Is the CCSD density matrix that of any state? C₃H₃NO (SMILES O=C=NC=C) with C2–N at 2.3 Å, (8e, 8o)

The model geometry is planar Cs, with these bond lengths in Å: C1–O 1.16; C1–N 1.19; C2–N 1.37; C2–C3 1.33; C2–H1 1.08; C3–H2 1.08; C3–H3 1.07. Angles: N–C2–C3 125°, C1–N–C2 147°, O–C1–N 169°, H1–C2–C3 123°, H2–C3–C2 122°, H3–C3–C2 121°. Dihedrals: C1–N–C2–C3 0°, O–C1–N–C2 180°, N–C2–C3–H2 0°. From there C2–N is set to 2.3 Å, the pieces moving rigidly. H is the Coulomb Hamiltonian of 8 electrons in the 8 natural orbitals of a ¹A′ CASSCF/6-31G solution, with 14 inner orbitals (12 a′, 2 a″) kept full. This finite model is defined by its integrals in double precision, and its lower bounds say nothing about the continuum.

Orbitals (Cs labels; main atomic weights):
1 (a′): σ(C1–N); N 2s 42%, C1 2p 27%
2 (a′): mixed; N 2p 64%, N 2s 13%
3 (a″): π(C1–N); N 2p 70%, C1 2p 21%
4 (a′): σ(C2–N); N 2p 49%, C2 2p 23%
5 (a′): σ*(C2–N); C2 2p 49%, N 2p 20%
6 (a″): π*(C1–O, C1–N); C1 2p 50%, N 2p 28%, non-valence 11%
7 (a′): in-plane π*(C1–O, C1–N); C1 2p 45%, N 2p 24%, non-valence 14%
8 (a′): σ*(C1–N); C1 2s 40%, N 2p 23%, N 2s 17%

The determinant Φ with occupations |22220000⟩ lies at −244.3414 hartree. E is H's lowest singlet eigenvalue, in millihartree (mEh) from there, and −E will be called the correlation energy. Which positivity conditions do the CCSD moments break, and does that take the CCSD energy below E?

Energy bounds are rounded outwards (lower ones down, upper ones up), and the Hartree–Fock, MP2, CCSD and CCSD(T) energies towards E. The bounds' gaps, and the percentages that follow, come from the printed numbers.

⟨H⟩ is linear in the one- and two-electron density matrices (the moments), so its minimum under conditions that every state obeys is a lower bound, here certified in interval arithmetic. The minimizing moments are called the optimum. With annihilators a, occupations n = a†a and their total N, ⟨B†B⟩ ≥ 0 for any linear combination B of monomials aa (D), a†a† (Q) or a†a (G). For aaa (T1) or a†aa (T2), the three-electron terms cancel in ⟨B†B + BB†⟩ ≥ 0. The moments are spin-invariant, and obey the sum rules ⟨X(N − 8)⟩ = ⟨XS_z⟩ = 0 for X = 1 or a†a.

Full CI (924 ¹A′ functions) gives a state Ψ with the leading weights |22220000⟩ 0.901, |22202000⟩ 0.039, |21120110⟩ 0.011, |22020200⟩ 0.0097, |20220020⟩ 0.0076, |22111100⟩ 0.0052. Ψ proves E ≤ −158.804 and is numerically exact, so a lower bound's gap to that is its own slack. MP2, CCSD (iterated from the CISD amplitudes) and CCSD(T) are floating-point values for the same H, on the restricted Hartree–Fock solution that Φ relaxes to. Its HOMO–LUMO gap is 0.51 hartree. In mEh from Φ, it lies at −2.499, MP2 at −151.442, CCSD at −155.809 and CCSD(T) at −157.315.

The CCSD moments are symmetrized matrix elements between its left (Λ) and right states. They obey the sum rules and give its energy, but since the two states differ, squares need not be positive. Like the optima, they are uncertified. In this selection, n with no arrow counts both spins, and S is an orbital's spin.
rounded mean of | Ψ | CCSD | DQG+T1+T2 | DQG
n₁ | 1.984 | 1.985 | 1.984 | 1.980
n₂ | 1.957 | 1.960 | 1.955 | 1.943
n₃ | 1.950 | 1.953 | 1.948 | 1.932
n₄ | 1.901 | 1.906 | 1.900 | 1.892
n₅ | 0.097 | 0.092 | 0.098 | 0.119
n₆ | 0.050 | 0.047 | 0.052 | 0.059
n₇ | 0.044 | 0.040 | 0.045 | 0.053
n₈ | 0.018 | 0.017 | 0.018 | 0.022
a†₅↑a†₅↓a₄↓a₄↑ | −0.196 | −0.192 | −0.196 | −0.209
a†₆↑a†₆↓a₃↓a₃↑ | −0.103 | −0.101 | −0.104 | −0.103
a†₇↑a†₇↓a₂↓a₂↑ | −0.091 | −0.089 | −0.092 | −0.105
S₃·S₆ | −0.014 | −0.013 | −0.014 | −0.014
S₂·S₇ | −0.012 | −0.012 | −0.012 | −0.012

An eigenvalue is the least value of a condition's mean square over B with coefficients of norm 1. For the CCSD moments:
condition | eigenvalue | its operator B
D | −0.00028 | 0.66 a₆↓a₆↑ − 0.59 a₅↓a₅↑ − 0.24 a₇↓a₅↑ + 0.24 a₇↑a₅↓ + 0.15 a₇↓a₇↑ + …
Q | −0.00028 | 0.65 a†₃↑a†₃↓ − 0.51 a†₄↑a†₄↓ − 0.35 a†₂↑a†₄↓ + 0.35 a†₂↓a†₄↑ + 0.13 a†₂↑a†₂↓ + …
G | −0.00029 | 0.67 a†₃↑a₆↓ − 0.55 a†₄↑a₅↓ − 0.38 a†₂↑a₇↓ − 0.18 a†₂↑a₅↓ − 0.18 a†₄↑a₈↓ + …
T1 | above −10⁻⁵ | –
T2 | −0.00041 | 0.46 n₅↑a₄↑ + 0.44 n₅↓a₄↑ − 0.28 n₄↓a₄↑ − 0.25 a†₄↓a₅↓a₅↑ − 0.19 n₇↑a₂↑ + …

CCSD violates D, for example on orbitals 2 [mixed], 3 [π(C1–N)], 4 [σ(C2–N)], 6 [π*(C1–O, C1–N)] and 7 [in-plane π*(C1–O, C1–N)]. Take B₁ = a₃↑a₂↑, B₂ = a₄↑a₃↑ and B₃ = a₇↑a₆↑.
rounded mean of | Ψ | CCSD
B₁†B₁ = n₂↑n₃↑ | 0.95591 | 0.95808
B₂†B₂ = n₃↑n₄↑ | 0.92737 | 0.92994
B₃†B₃ = n₆↑n₇↑ | 0.00296 | 0.00184
B₁†B₂ = −n₃↑a†₂↑a₄↑ | 0.00058 | 0.00028
B₁†B₃ = a†₂↑a†₃↑a₇↑a₆↑ | −0.04260 | −0.04060
B₂†B₃ = a†₃↑a†₄↑a₇↑a₆↑ | −0.01491 | −0.01409
For B = 2B₁ + B₂ + 47B₃, the last column gives ⟨B†B⟩ = 4×0.95808 + 0.92994 + 2209×0.00184 + 4×0.00028 − 188×0.04060 − 94×0.01409 = −0.12932, against 1.88163 in Ψ.

CCSD violates Q, for example on orbitals 2 [mixed], 3 [π(C1–N)], 6 [π*(C1–O, C1–N)] and 7 [in-plane π*(C1–O, C1–N)]. Take B₁ = a†₆↑a†₇↑ and B₂ = a†₂↑a†₃↑.
rounded mean of | Ψ | CCSD
B₁†B₁ = (1−n₆↑)(1−n₇↑) = 1 − n₆↑ − n₇↑ + n₆↑n₇↑ | 0.95607 | 0.95815
B₂†B₂ = (1−n₂↑)(1−n₃↑) = 1 − n₂↑ − n₃↑ + n₂↑n₃↑ | 0.00274 | 0.00166
B₁†B₂ = a₇↑a₆↑a†₂↑a†₃↑ = a†₂↑a†₃↑a₇↑a₆↑ | −0.04260 | −0.04060
In the last column the cross term's size exceeds the Cauchy–Schwarz limit √(0.95815×0.00166) = 0.03988. For B = B₁ + 22B₂, ⟨B†B⟩ = 0.95815 + 484×0.00166 − 44×0.04060 = −0.02481, against 0.40783 in Ψ.

CCSD violates G, for example on orbitals 2 [mixed], 3 [π(C1–N)], 4 [σ(C2–N)], 6 [π*(C1–O, C1–N)] and 7 [in-plane π*(C1–O, C1–N)]. Take B₁ = a†₆↑a₂↓, B₂ = a†₆↑a₄↓ and B₃ = a†₃↑a₇↓.
rounded mean of | Ψ | CCSD
B₁†B₁ = n₂↓(1−n₆↑) = n₂↓ − n₂↓n₆↑ | 0.95870 | 0.96084
B₂†B₂ = n₄↓(1−n₆↑) = n₄↓ − n₄↓n₆↑ | 0.92931 | 0.93197
B₃†B₃ = (1−n₃↑)n₇↓ = n₇↓ − n₃↑n₇↓ | 0.00538 | 0.00425
B₁†B₂ = (1 − n₆↑)a†₂↓a₄↓ | −0.00057 | −0.00035
B₁†B₃ = a†₂↓a₆↑a†₃↑a₇↓ = a†₂↓a†₃↑a₇↓a₆↑ | −0.06354 | −0.06141
B₂†B₃ = a†₄↓a₆↑a†₃↑a₇↓ = −a†₃↑a†₄↓a₇↓a₆↑ | 0.01940 | 0.01871
For B = 3B₁ − B₂ + 45B₃, the last column gives ⟨B†B⟩ = 9×0.96084 + 0.93197 + 2025×0.00425 + 6×0.00035 − 270×0.06141 − 90×0.01871 = −0.07672, against 1.55373 in Ψ.

The lower bounds L are:
conditions | L | gap over −E | seconds
DQ | −1165.231 | 634% | 0.2
DQG | −177.722 | 12% | 0.3
DQG+T1 | −166.368 | 4.8% | 0.7
DQG+T1+T2 | −159.775 | 0.61% | 5.9
Each comes with an identity ⟨H⟩ − L = a sum of squares, which holds for any moments that obey the sum rules. Split by condition, the certificates found give, in mEh:
certificate | moments | D | Q | G | T1 | T2 | rounding | ⟨H⟩ − L
DQ | Ψ | 505.982 | 500.445 | – | – | – | 0.000 | 1006.427
DQ | CCSD | 507.084 | 502.338 | – | – | – | 0.000 | 1009.422
DQG | Ψ | 2.567 | 2.556 | 13.795 | – | – | 0.000 | 18.918
DQG | CCSD | 2.423 | 2.649 | 16.841 | – | – | 0.000 | 21.913
DQG+T1 | Ψ | 0.374 | 0.386 | 3.125 | 3.679 | – | 0.000 | 7.564
DQG+T1 | CCSD | 0.115 | 0.329 | 6.431 | 3.685 | – | −0.001 | 10.559
DQG+T1+T2 | Ψ | 0.013 | 0.021 | 0.359 | 0.001 | 0.578 | −0.001 | 0.971
DQG+T1+T2 | CCSD | 0.012 | 0.034 | 2.077 | 0.001 | 1.842 | 0.000 | 3.966

CCSD is at least 2.995 mEh above E (about 1.9% of −E), although no state has its moments. CCSD(T) is at least 1.489 mEh above E (about 0.94% of −E). MP2 is at least 7.362 mEh above E (about 4.6% of −E).